A lower bound worked in full for H₂SiSiH⁻, (4e, 4o)

The model geometry is planar Cs, with these bond lengths in Å: Si1–Si2 2.19; Si1–H1 1.55; Si2–H2 1.52; Si2–H3 1.51. Angles: H2–Si2–Si1 131°, H3–Si2–Si1 125°, H1–Si1–Si2 89°. Dihedral: H2–Si2–Si1–H1 0°. H is the Coulomb Hamiltonian of 4 electrons in the 4 natural orbitals of a ¹A′ CASSCF/cc-pVDZ solution, with 14 inner orbitals (12 a′, 2 a″) kept full.

Orbitals (Cs labels; main atomic weights):
1 (a′): σ(Si1–H1); H1 1s 55%, Si1 3p 40%
2 (a″): π(Si1–Si2); Si2 3p 57%, Si1 3p 42%
3 (a″): π*(Si1–Si2); Si1 3p 56%, Si2 3p 42%
4 (a′): σ*(Si1–H1); Si1 3p 42%, H1 1s 41%

With E_pq = Σ_σ a†_pσ a_qσ, and leaving out the constant energy of the nuclei and inner orbitals, H = Σ h_pq E_pq + ½ Σ (pq|rs)(E_pq E_rs − δ_qr E_ps). The integrals below, rounded to whole millihartrees (mEh), define this finite model, whose lower bounds say nothing about the continuum. Those not related to them by permutation symmetry are zero.
h₁₁ = −1245, h₂₂ = −818, h₃₃ = −682, h₄₄ = −653, h₁₄ = −82, h₂₃ = −85
(11|11) = 517, (22|22) = 289, (33|33) = 281, (44|44) = 517, (11|22) = 238, (11|33) = 246, (11|44) = 498, (22|33) = 276, (22|44) = 244, (33|44) = 253
(12|12) = 6, (13|13) = 7, (14|14) = 131, (23|23) = 75, (24|24) = 8, (34|34) = 10
(11|14) = 116, (11|23) = 51, (12|13) = 6, (12|24) = −5, (12|34) = −5, (13|24) = −6, (13|34) = −7, (14|22) = −19, (14|23) = −8, (14|33) = −22, (14|44) = 123, (22|23) = −9, (23|33) = 3, (23|44) = 55, (24|34) = 8

Enclose its lowest singlet energy E by a trial state and a certificate short enough to check.

Energy bounds are rounded outwards (lower ones down, upper ones up), and floors on eigenvalues and the certificate's constant are rounded down. Gaps come from the printed energies.

The determinant Φ with occupations |2200⟩ has E₀ = 2h₁₁ + 2h₂₂ + (11|11) + (22|22) + 4(11|22) − 2(12|12) = −2380. These orthogonal functions have its spin:
E₃₂²Φ/2, with coupling to Φ (23|23) = 75, lies −2h₂₂ + 2h₃₃ − (22|22) + (33|33) − 4(11|22) + 4(11|33) + 2(12|12) − 2(13|13) = 294 above it
E₄₁²Φ/2, with coupling to Φ (14|14) = 131, lies −2h₁₁ + 2h₄₄ − (11|11) + (44|44) − 4(11|22) + 4(22|44) + 2(12|12) − 2(24|24) = 1204 above it
E₃₁²E₄₂²Φ/4, with coupling to Φ 0
On Φ and these, H − E₀ has the lower triangle [0; 75, 294; 131, 0, 1204; 0, 131, 75, 1500]. The coefficients 1, −0.24, −0.11, 0.03 give E ≤ −2380 − 34.3486/1.0706 ≤ −2412.08. Full CI, which is numerically exact, gives E ≤ −2412.513, so the correlation energy E₀ − E is 32.513 mEh.

On 4 electrons, H is a sum over pairs of K = (h + h′)/3 + v, where h and h′ act on the pair's two electrons and v is their repulsion. A singlet has on average 3 singlet and 3 triplet pairs. Each costs at least K's lowest eigenvalue for its spin (the D condition). The normalized pair 11 has 2×(−1245)/3 + 517 = −313.0, and 12 has (−1245 − 818)/3 + 238 ± 6. Here are K's blocks, as rounded lower triangles, each with a floor on its eigenvalues that was proved by exact elimination.
Singlet 11, 14, 22, 23, 33, 44: [−313.0; 125.4, −3.7; 6.0, −7.1, −256.3; 8.5, −11.0, −52.8, −149.0; 7.0, −9.9, 75.0, −35.8, −173.7; 131.0, 135.3, 8.0, 11.3, 10.0, 81.7] ≥ −374.4
Singlet 12, 13, 24, 34: [−443.7; 28.7, −389.3; −51.3, −13.0, −238.3; −14.0, −56.3, 34.7, −182.0] ≥ −464.9
Triplet 12, 13, 24, 34: [−455.7; 16.7, −403.3; 41.3, 3.0, −254.3; 2.0, 42.3, 18.7, −202.0] ≥ −468.3
Triplet 14, 23: [−265.7; 1.0, −299.0] ≥ −299.1
So E ≥ −3×464.9 − 3×468.3 = −2799.6, a gap of 1191% of the correlation energy.

Holes give the Q condition. The full shell has the Fock elements F₁₁ = −1245 + 517 + 2×238 − 6 + 2×246 − 7 + 2×498 − 131 = 1092, F₂₂ = −818 + 289 + 2×238 − 6 + 2×276 − 75 + 2×244 − 8 = 898, F₃₃ = −682 + 281 + 2×246 − 7 + 2×276 − 75 + 2×253 − 10 = 1057, F₄₄ = −653 + 517 + 2×498 − 131 + 2×244 − 8 + 2×253 − 10 = 1705, F₁₄ = 87 and F₂₃ = 107, and the energy tr(h + F) = 1354. Its 4 holes have −F for h and the same repulsion, and form 3 singlet and 3 triplet pairs.
Singlet 11, 14, 22, 23, 33, 44: [−211.0; 123.0, −303.3; 6.0, −7.1, −309.7; 8.5, −11.0, −63.2, −300.7; 7.0, −9.9, 75.0, −46.2, −423.7; 131.0, 132.9, 8.0, 11.3, 10.0, −619.7] ≥ −685.1
Singlet 12, 13, 24, 34: [−419.3; 21.3, −463.3; −53.0, −13.0, −615.7; −14.0, −58.0, 27.3, −657.7] ≥ −682.3
Triplet 12, 13, 24, 34: [−431.3; 9.3, −477.3; 43.0, 3.0, −631.7; 2.0, 44.0, 11.3, −677.7] ≥ −689.2
Triplet 14, 23: [−565.3; 1.0, −450.7] ≥ −565.4
So E ≥ 1354 − 3×685.1 − 3×689.2 = −2768.9, a gap of 1096%.

Subtracting squares first does better. Let γ_pq = ⟨E_pq⟩ and Γ_pq,rs = Σ_στ ⟨a†_pσ a†_qτ a_sτ a_rσ⟩ = Γ_qp,sr = Γ_rs,pq in a real state, so that ⟨H⟩ = Σ h_pq γ_pq + ½ Σ (pr|qs) Γ_pq,rs. ‖B‖² is ⟨B†B⟩ summed over any spin components, P†_pq = a†_p↑a†_q↓ + a†_q↑a†_p↓ (one term if p = q), and σ_pq = a†_p σ a_q with Pauli's matrices.
s₁ = ‖P†₁₁ + 0.68P†₁₄ + 0.11P†₄₄‖² = 1.9369 − 1.4624γ₁₁ − 0.4745γ₄₄ − 1.5096γ₁₄ + 0.5Γ₁₁,₁₁ + 0.4624Γ₁₄,₁₄ + 0.4624Γ₁₄,₄₁ + 0.00605Γ₄₄,₄₄ + 1.36Γ₁₁,₁₄ + 0.11Γ₁₁,₄₄ + 0.1496Γ₁₄,₄₄
s₂ = ‖P†₂₂ − 0.39P†₂₃ + 0.24P†₃₃‖² = 1.3618 − 1.1521γ₂₂ − 0.2097γ₃₃ + 0.9672γ₂₃ + 0.5Γ₂₂,₂₂ + 0.1521Γ₂₃,₂₃ + 0.1521Γ₂₃,₃₂ + 0.0288Γ₃₃,₃₃ − 0.78Γ₂₂,₂₃ + 0.24Γ₂₂,₃₃ − 0.1872Γ₂₃,₃₃
s₃ = ‖P†₁₄ − 0.2P†₂₂‖² = 2.04 − γ₁₁ − 0.04γ₂₂ − γ₄₄ + Γ₁₄,₁₄ + Γ₁₄,₄₁ + 0.02Γ₂₂,₂₂ − 0.4Γ₁₄,₂₂
s₄ = ‖σ₁₄ − 0.11σ₄₁ + 0.02σ₃₂ − 0.01σ₂₃‖² = 0.0363γ₁₁ + 0.0012γ₂₂ + 0.0003γ₃₃ + 3γ₄₄ − 2.0242Γ₁₄,₁₄ − 1.0121Γ₁₄,₄₁ − 0.001Γ₂₃,₂₃ − 0.0005Γ₂₃,₃₂ + 0.66Γ₁₁,₄₄ − 0.0844Γ₁₂,₃₄ − 0.0422Γ₁₂,₄₃ + 0.0488Γ₁₃,₂₄ + 0.0244Γ₁₃,₄₂ + 0.0012Γ₂₂,₃₃
s₅ = ‖P†₂₂ + 0.29P†₁₁ + 0.27P†₃₃‖² = 1.157 − 0.0841γ₁₁ − γ₂₂ − 0.0729γ₃₃ + 0.04205Γ₁₁,₁₁ + 0.5Γ₂₂,₂₂ + 0.03645Γ₃₃,₃₃ + 0.29Γ₁₁,₂₂ + 0.0783Γ₁₁,₃₃ + 0.27Γ₂₂,₃₃
s₆ = ‖E₁₃ + 0.83E₁₂ − 0.52E₄₃‖² = 0.6889γ₂₂ + 1.2704γ₃₃ + 1.66γ₂₃ + 0.6889Γ₁₂,₂₁ + Γ₁₃,₃₁ + 0.2704Γ₃₄,₄₃ + 1.66Γ₁₂,₃₁ − 0.8632Γ₁₃,₂₄ − 1.04Γ₁₃,₃₄
s₇ = ‖E₁₄ + 0.11E₄₁ − 0.07E₂₃ − 0.04E₃₂‖² = 0.0121γ₁₁ + 0.0016γ₂₂ + 0.0049γ₃₃ + γ₄₄ + 1.0121Γ₁₄,₄₁ + 0.0065Γ₂₃,₃₂ + 0.22Γ₁₁,₄₄ − 0.0954Γ₁₂,₄₃ − 0.1488Γ₁₃,₄₂ + 0.0056Γ₂₂,₃₃
s₈ = ‖E₂₄ + 0.65E₃₄ − 0.61E₂₁‖² = 0.3721γ₁₁ + 1.4225γ₄₄ − 1.22γ₁₄ + 0.3721Γ₁₂,₂₁ + Γ₂₄,₄₂ + 0.4225Γ₃₄,₄₃ − 1.22Γ₁₂,₂₄ − 0.793Γ₁₃,₂₄ + 1.3Γ₂₄,₄₃
s₉ = ‖σ₂₃ − 0.25σ₃₂ + 0.02σ₁₄ + 0.02σ₄₁‖² = 0.0012γ₁₁ + 0.1875γ₂₂ + 3γ₃₃ + 0.0012γ₄₄ − 0.0016Γ₁₄,₁₄ − 0.0008Γ₁₄,₄₁ − 2.125Γ₂₃,₂₃ − 1.0625Γ₂₃,₃₂ − 0.0024Γ₁₁,₄₄ − 0.06Γ₁₂,₃₄ − 0.03Γ₁₂,₄₃ − 0.06Γ₁₃,₂₄ − 0.03Γ₁₃,₄₂ + 1.5Γ₂₂,₃₃

In ⟨H⟩ − 178.6s₁ − 127.9s₂ − 34.7s₃ − 103s₄ − 13.5s₅ − 7s₆ − 92s₇ − 7s₈ − 6s₉, these coefficients change:
constant: −1.9369×178.6 − 1.3618×127.9 − 2.04×34.7 − 1.157×13.5 ≥ −606.52
γ₁₁: −1245 + 1.4624×178.6 + 34.7 − 0.0363×103 + 0.0841×13.5 − 0.0121×92 − 0.3721×7 − 0.0012×6 ≈ −955.44
γ₂₂: −818 + 1.1521×127.9 + 0.04×34.7 − 0.0012×103 + 13.5 − 0.6889×7 − 0.0016×92 − 0.1875×6 ≈ −661.98
γ₃₃: −682 + 0.2097×127.9 − 0.0003×103 + 0.0729×13.5 − 1.2704×7 − 0.0049×92 − 3×6 ≈ −681.57
γ₄₄: −653 + 0.4745×178.6 + 34.7 − 3×103 − 92 − 1.4225×7 − 0.0012×6 ≈ −944.52
γ₁₄: −164 + 1.5096×178.6 + 1.22×7 ≈ 114.15
γ₂₃: −170 − 0.9672×127.9 − 1.66×7 ≈ −305.32
Γ₁₁,₁₁: 258.5 − 0.5×178.6 − 0.04205×13.5 ≈ 168.63
Γ₁₂,₂₁: 6 − 0.6889×7 − 0.3721×7 ≈ −1.43
Γ₁₃,₃₁: 7 − 7 = 0
Γ₁₄,₁₄: 498 − 0.4624×178.6 − 34.7 + 2.0242×103 + 0.0016×6 ≈ 589.22
Γ₁₄,₄₁: 131 − 0.4624×178.6 − 34.7 + 1.0121×103 − 1.0121×92 + 0.0008×6 ≈ 24.85
Γ₂₂,₂₂: 144.5 − 0.5×127.9 − 0.02×34.7 − 0.5×13.5 ≈ 73.11
Γ₂₃,₂₃: 276 − 0.1521×127.9 + 0.001×103 + 2.125×6 ≈ 269.4
Γ₂₃,₃₂: 75 − 0.1521×127.9 + 0.0005×103 − 0.0065×92 + 1.0625×6 ≈ 61.37
Γ₂₄,₄₂: 8 − 7 = 1
Γ₃₃,₃₃: 140.5 − 0.0288×127.9 − 0.03645×13.5 ≈ 136.32
Γ₃₄,₄₃: 10 − 0.2704×7 − 0.4225×7 ≈ 5.15
Γ₄₄,₄₄: 258.5 − 0.00605×178.6 ≈ 257.42
Γ₁₁,₁₄: 232 − 1.36×178.6 ≈ −10.9
Γ₁₁,₂₂: 6 − 0.29×13.5 ≈ 2.09
Γ₁₁,₃₃: 7 − 0.0783×13.5 ≈ 5.94
Γ₁₁,₄₄: 131 − 0.11×178.6 − 0.66×103 − 0.22×92 + 0.0024×6 ≈ 23.15
Γ₁₂,₂₄: −10 + 1.22×7 = −1.46
Γ₁₂,₃₁: 12 − 1.66×7 = 0.38
Γ₁₂,₃₄: −12 + 0.0844×103 + 0.06×6 ≈ −2.95
Γ₁₂,₄₃: −16 + 0.0422×103 + 0.0954×92 + 0.03×6 ≈ −2.7
Γ₁₃,₂₄: −10 − 0.0488×103 + 0.8632×7 + 0.793×7 + 0.06×6 ≈ −3.07
Γ₁₃,₃₄: −14 + 1.04×7 = −6.72
Γ₁₃,₄₂: −16 − 0.0244×103 + 0.1488×92 + 0.03×6 ≈ −4.64
Γ₁₄,₂₂: −10 + 0.4×34.7 = 3.88
Γ₁₄,₄₄: 246 − 0.1496×178.6 ≈ 219.28
Γ₂₂,₂₃: −18 + 0.78×127.9 ≈ 81.76
Γ₂₂,₃₃: 75 − 0.24×127.9 − 0.0012×103 − 0.27×13.5 − 0.0056×92 − 1.5×6 ≈ 31.02
Γ₂₃,₃₃: 6 + 0.1872×127.9 ≈ 29.94
Γ₂₄,₄₃: 16 − 1.3×7 = 6.9
Sharing each, unrounded, among its equal moments gives new integrals, and a new K.
Singlet 11, 14, 22, 23, 33, 44: [−299.70; 19.20, −19.25; 2.09, 2.74, −295.11; 8.49, −11.00, −14.15, −117.07; 5.94, −9.90, 31.02, −50.79, −181.73; 23.15, 181.96, 8.00, 11.31, 10.00, −114.84] ≥ −303.24
Singlet 12, 13, 24, 34: [−302.57; 0.30, −299.67; −0.70, −3.86, −290.50; −2.82, −6.33, 7.56, −283.88] ≥ −303.25
Triplet 12, 13, 24, 34: [−299.71; −0.08, −299.67; −0.76, 0.79, −292.50; −0.13, −0.39, 0.66, −294.18] ≥ −299.80
Triplet 14, 23: [−68.96; 1.00, −239.82] ≥ −239.84
So E ≥ −606.52 − 3×303.25 − 3×299.80 = −2415.67, a gap of 9.7%, and with the short trial state −2415.67 ≤ E ≤ −2412.08.

What each square buys, with the weights optimized afresh each time:
square | E ≥ with those up to it | E ≥ with all but it
s₁ | −2544.5 | −2610.0
s₂ | −2490.4 | −2509.9
s₃ | −2447.2 | −2439.5
s₄ | −2432.6 | −2431.6
s₅ | −2426.8 | −2423.6
s₆ | −2422.0 | −2425.2
s₇ | −2419.9 | −2419.5
s₈ | −2416.6 | −2418.5
s₉ | −2415.4 | −2416.6

A semidefinite program over all squares of aa, a†a† and a†a (DQG) certifies −2413.152 (a gap of 2.0%, in 0.07 s). Adding T1 and T2′, the sums of two squares of cubic operators whose three-electron terms cancel, gives −2412.515 (within 0.002 mEh).